The dipole moment μ_z of cyanogen chloride from energy bounds alone

Cyanogen chloride, ClCN, is linear, in the order Cl–C–N along z. It has Cl–C = 1.64 Å and C–N = 1.16 Å. Ĥ is the Coulomb Hamiltonian of 10 electrons (20 more are frozen) in 9 orbitals: 2π⁴ 9σ² 3π⁴ of Hartree–Fock (RHF) in cc-pVDZ, and the 4 virtual combinations closest to the STO-3G space. Its rounded integrals define a finite-basis problem, not the continuum one. Energies are in mEh, with totals counted from E(RHF) = −551.789 Eh. The Fock levels are 2π −596 (61% on Cl), 9σ −585 (88% on N), 3π −465 (42% on N), 10σ 271 (49% on C), 4π 288 (51% on C) and 11σ 1151 (52% on C). Percentages are uncertified weights of orbitals on atoms and, below, of vectors in excitations i → a of the RHF determinant (only the largest are listed).

ψ is the lowest of 1386 ¹A₁ states (in C₂v), and A is the dipole moment μ_z, Σqz over all charges q, about the centre of nuclear charge (in D). Operators are projected on these states. Enclose ⟨A⟩ in ψ from the concavity of the lowest energy of Ĥ + λA, using a sharp floor under the second level and these trial states, found anew at each λ in fixed orbitals: configuration interaction truncated by excitation rank. Bounds are rounded outwards. Widths are taken from the printed bounds; other table entries, intermediate steps and diagnostics use unrounded values.

As exceptions, the worked example's bounds on ⟨A⟩, its δ, each λ* and ratios quoted in the text come from the printed numbers. The Ritz bound U is rounded up, and Temple's L down.

Shell by shell, RHF gives 22.163 (frozen electrons) + 4×0.867 (2π) − 2×8.908 (9σ) − 4×2.667 (3π) ≈ −2.85. A's spectrum lies between A₋ = −49.4 and A₊ = 31.6. With ψ as a trial state, the lowest ¹A₁ level of Ĥ + λ(A + 2.9) obeys E₀(λ) ≤ E₀(0) + λ(⟨A⟩ + 2.9). So ⟨A⟩ is enclosed by a Ritz bound U ≥ E₀(0) and Temple's L = E − σ²/(β − E) ≤ E₀(±λ), where E and σ are a trial state's mean energy and spread. β is the second level (at λ = 0, 87% 3π → 4π) rounded down, and is proved by an untimed Cholesky factorization after lifting the lowest state. λ is in mEh per D.

CISDT (280 functions) has U = −93.5. At λ = 20, L = −109.92 − 92.151²/(253 + 109.92) ≈ −133.4, so ⟨A⟩ ≥ −2.9 + (−133.4 + 93.5)/20 ≈ −4.9. At λ = −20, L = −118.60 − 116.52²/(232 + 118.60) ≈ −157.4, so ⟨A⟩ ≤ −2.9 + (−93.5 + 157.4)/20 ≈ 0.3.
λ | E | σ | β | L | ⟨A⟩
−100 | −732.6 | 161 | −425 | −816.6 | ≤ 4.4
−50 | −240.2 | 98.5 | 15 | −278.3 | ≤ 0.8
−20 | −118.6 | 117 | 232 | −157.4 | ≤ 0.3
−10 | −101.1 | 117 | 291 | −136.1 | ≤ 1.4
−5 | −96.1 | 116 | 296 | −130.2 | ≤ 4.5
0 | −93.6 | 113 | 297 | −126.3 | –
5 | −93.6 | 109 | 294 | −124.5 | ≥ −9.1
10 | −96.2 | 105 | 287 | −124.8 | ≥ −6.1
20 | −109.9 | 92.2 | 253 | −133.4 | ≥ −4.9
50 | −235.5 | 70.8 | 10 | −255.9 | ≥ −6.2
100 | −812.6 | 132 | −614 | −900.9 | ≥ −11.0

Summed over excited states, the uncertified curvature −E₀″(0) is χ = 2×4.33²/598 (38% 3π → 4π) + 2×3.02²/717 (44% 2π → 4π) + 2×1.22²/1123 (36% 2π 9σ → 10σ 4π) + … ≈ 0.0974. If the uncertainty δ = U − L(0) = 32.8 and χ stayed constant, ±λ would give a width of 2δ/λ + χλ, which is least, 5.1, at λ* = √(65.6/0.0974) ≈ 26. Of the actual 5.2, rounding aside, about 52% comes from the errors of L, 39% from curvature and the rest from the error of U. Upper bounds E cannot replace L: doing so at λ = ±0.5 would claim [−2.674, −2.623], and miss the true −2.587.

For each trial space, trying round λ in a range set by λ*, the excitation gap and A's spread, and with the width in units of 0.266, the distance from RHF's −2.853 to the uncertified true −2.587:
trial | dimension | ms each | δ | λ* | best λ tried | lower | upper | width
RHF | 1 | <0.1 | 530 | 100 | ±20 | −39 | A₊ | 270
CISD | 68 | 0.9 | 37 | 28 | ±20 | −6.8 | 1.1 | 30
CISDT | 280 | 7 | 33 | 26 | ±20 | −4.9 | 0.3 | 20
CISDTQ | 726 | 68 | 0.84 | 4.2 | ±5 | −3.07 | −2.21 | 3.2
CISDTQ5 | 1128 | 260 | 0.31 | 2.5 | ±2 | −2.84 | −2.32 | 2.0
CISDTQ56 | 1339 | 470 | 0.0020 | 0.20 | ±0.2 | −2.608 | −2.567 | 0.15

From CISDT to CISDTQ56, δ shrinks 16000-fold and the width 130-fold. The RHF value, −2.8534, is first excluded by CISDTQ5, and CISDTQ56 proves that correlation in this space raises ⟨A⟩ by 0.245 to 0.287 D. ⟨A⟩ is negative, as CISDTQ is the first to prove, so that the N end is the negative one. Of the uncertified shift, 0.266, changes of occupation (chiefly 2π −0.035, 9σ −0.016, 3π −0.087, 10σ +0.008 and 4π +0.123) supply −0.347. The other 0.613 is off-diagonal, A_pq times the density matrix, with its largest terms from 2π–3π (4×4.97×0.0253 ≈ 0.50) and 9σ–10σ (2×1.96×0.0344 ≈ 0.13).

Varying Cl–C, with new orbitals, CISDTQ56 gives:
Cl–C | RHF value | β − U | δ | λ | lower | upper
1.40 Å | −3.4 | 392 | 0.0015 | ±0.2 | −3.206 | −3.169
1.64 Å | −2.85 | 396 | 0.0020 | ±0.2 | −2.608 | −2.567
1.90 Å | −2.65 | 341 | 0.0035 | ±0.2 | −2.402 | −2.342
2.20 Å | −2.75 | 253 | 0.0054 | ±0.2 | −2.434 | −2.336
2.60 Å | −3.09 | 125 | 0.0063 | ±0.2 | −2.11 | −1.99

So ⟨A⟩ rises at each step up to 1.90 Å.